Weighted clusters for a compass-type model on a partly bond-decorated Shastry–Sutherland lattice, K = (−0.3, −0.5, −1)

Spins 1/2 with Pauli matrices σ = (X, Y, Z) sit on the infinite Shastry–Sutherland lattice with an extra site on each bond of one kind. Its 2D cell has twelve sites (A1 to A4, B1 to B8), and B3(0,−1) is B3 shifted by (0,−1) cells. Each cell's 18 bonds form three symmetry classes:
class 1, K₁ = −0.3: x-bonds A1–B2, A1–B5, A2–B1, A2–B4, A3–B3(0,−1), A3–B6, A4–B7, A4–B8 (making three-site paths)
class 2, K₂ = −0.5: y-bonds A1–B6(1,0), A1–B7(0,−1), A2–B3, A2–B8(−1,0), A3–B1, A3–B5, A4–B2, A4–B4 (making three-site paths)
class 3, K₃ = −1: z-bonds A1–A2, A3–A4(−1,−1) (original bonds, making dimers)
H = Σ K σᵞᵢσᵞⱼ counts each bond once. Here γ is the bond's own axis. Bound the ground-state energy per site, e.

Bounds are rounded outwards (lower ones down, upper ones up). Gaps and percentages come from the printed numbers.

Let k₁, k₂, k₃ be the means of ⟨σᵞσᵞ⟩ over each class. Then e = −0.2 k₁ − (1/3)k₂ − (1/6)k₃. A site's half of its bonds splits by axis into anticommuting sums, with norms (0.3, 0.5, 0.5) at A1 and (0.15, 0.25) at B1. Their squares add, so e ≥ −(1/3)√(0.3² + 0.5² + 0.5²) − (2/3)√(0.15² + 0.25²) ≥ −0.4505.

Any state bounds e from above. These repeat a unit along the given cell vectors, perhaps with commuting or disjoint gates on top, so that interval arithmetic can evaluate them on the infinite lattice.
optimized unit | repeated by | e ≤
twelve unentangled spins | (1,0) (0,1) | −0.3333
twelve spins with 18 commuting gates exp(−iθSᶻSᶻ), one a bond, in local axes | (1,0) (0,1) | −0.3898
one 12-site cluster | (1,0) (0,1) | −0.3772
two 12-site clusters joined by eight 3-site gates | (1,1) (1,−1) | −0.3915

For Anderson's cluster bound, spread one cell's total couplings, −2.4 for k₁, −4 for k₂ and −2 for k₃, over the matching terms in a cluster, to make an operator W. Averaged over its symmetry copies, ⟨W⟩ = 12e in the ground state, so e ≥ λ/12 for its lowest eigenvalue λ. The weights can be tuned, and other terms added with weights that cancel over equivalent places, since neither changes that average. These are five of 36 clusters tried with tuned weights, each the best trade-off of bound and simplicity in its size range, except III, picked as a weaker contrast:
I, a class-2 bond with four of its five neighbours: A1, B6(1,0), B7(0,−1), B2, A3(1,0), A2
II, a class-1 bond with its five neighbours and one further site: A1, B2, B6(1,0), B5, B7(0,−1), A4, A2, A3(1,0)
III, a class-3 bond with four of its eight neighbours and four further sites: A1, A2, B3, B6(1,0), B7(0,−1), B8(−1,0), A3(1,0), A3(0,1), A4(−1,0), A4(0,−1)
IV, a class-1 bond with its five neighbours and four further sites: A1, B2, B6(1,0), B5, B7(0,−1), A4, A2, B4, A3(1,0), A4(0,−1), A3
V, a class-3 bond with its eight neighbours and four further sites: A1, A2, B1, B2, B4, B5, A3, A4, A3(1,1), A4(−1,−1), B3, B6(1,0), B7(0,−1), B8(−1,0)

The table has certified lower bounds on e, with the number of free weights in brackets. The gap is from a row's best bound to the best trial state's energy, relative to that energy's magnitude, 0.3915.
cluster | sites | bonds by class | equal weights | tuned weights | added pair terms | added four-site terms | gap | seconds
I | 6 | 2+2+1 | −0.4230 | −0.4122 (2) | −0.4122 (12) | −0.4122 (18) | 5.3% | 0.2
II | 8 | 3+3+1 | −0.4324 | −0.4054 (4) | −0.4054 (33) | not run | 3.6% | 0.4
III | 10 | 4+4+3 | −0.4865 | −0.4503 (1) | −0.4503 (3) | not run | 15% | 0.5
IV | 11 | 5+5+2 | −0.4756 | −0.4049 (9) | −0.3971 (93) | not run | 1.4% | 23
V | 14 | 4+8+3 | −0.4270 | −0.4095 (2) | −0.3960 (12) | not run | 1.1% | 21
On V, tuned weights close 49% of the gap from −0.4270 and added pair terms 38%. The 8 sites of II beat the 10 of III by 0.0449.

Number the sites of II from 1 to 8. Each row's terms share its weight evenly.
for | terms | equal weight | mean in a ground state of that W | tuned weight
k₁ | 1–2 | −0.8 | 0.205 | −1
k₁ | 1–4 | −0.8 | 0.285 | −0.9
k₁ | 3–8 | −0.8 | 0.727 | −0.5
k₂ | 1–3 | −4/3 | 0.571 | −2.4
k₂ | 1–5 | −4/3 | 0.653 | −1.3
k₂ | 2–6 | −4/3 | 0.973 | −0.3
k₃ | 1–7 | −2 | 0.642 | −2
Equal weights let k₂ be 0.571 on 1–3 but 0.973 on the equivalent 2–6. Tuning gives these two terms the weights −2.4 and −0.30, and both means become 0.779 in a mixture of the tuned W's lowest states. With these rounded weights, interval Cholesky factorization proves W ≥ −4.8652, so e ≥ −0.4055. The table's −0.4054 comes from a separate certificate, with the weights tuned to seven decimals.

The best lower bound is the table's entry for V with added pair terms, whose certificate isn't printed. So −0.3960 ≤ e ≤ −0.3915, which is 0.0582 to 0.0627 below the unentangled state's −0.3333. Diagonalizing 12 sites with periods (1,0) (0,1) gives an uncertified −0.3929.
uncertified mean | optimum of cluster V | best trial state | difference × coefficient in e
k₁ | 0.2574 | 0.1938 | 0.0127
k₂ | 0.8136 | 0.8434 | −0.0099
k₃ | 0.4396 | 0.4299 | 0.0016
The last column adds up to 0.0044, which differs from cluster V's gap of 0.0045 owing to rounding.

Retuning cluster IV, without added terms, at other values of K₁ gives these bounds, beside its uncertified means:
K₁ | e ≥ | k₁ | k₂ | k₃
−0.9 | −0.6662 | 0.86 | 0.29 | 0.30
−0.7 | −0.5569 | 0.76 | 0.42 | 0.37
−0.5 | −0.4663 | 0.58 | 0.60 | 0.44
−0.1 | −0.3761 | 0.10 | 0.88 | 0.45
0.1 | −0.3761 | −0.10 | 0.88 | 0.45
0.5 | −0.4663 | −0.58 | 0.60 | 0.44
Used as a trial state at another K₁, the original ground state has energy e + ((2/3)k₁)(K₁ + 0.3), which can't be below that row's bound. Since e ≤ −0.3915, K₁ = −0.1 gives k₁ ≥ (−0.3761 + 0.3915)/(2/15) ≥ 0.115 and K₁ = −0.5 gives k₁ ≤ (−0.4663 + 0.3915)/(−2/15) ≤ 0.561.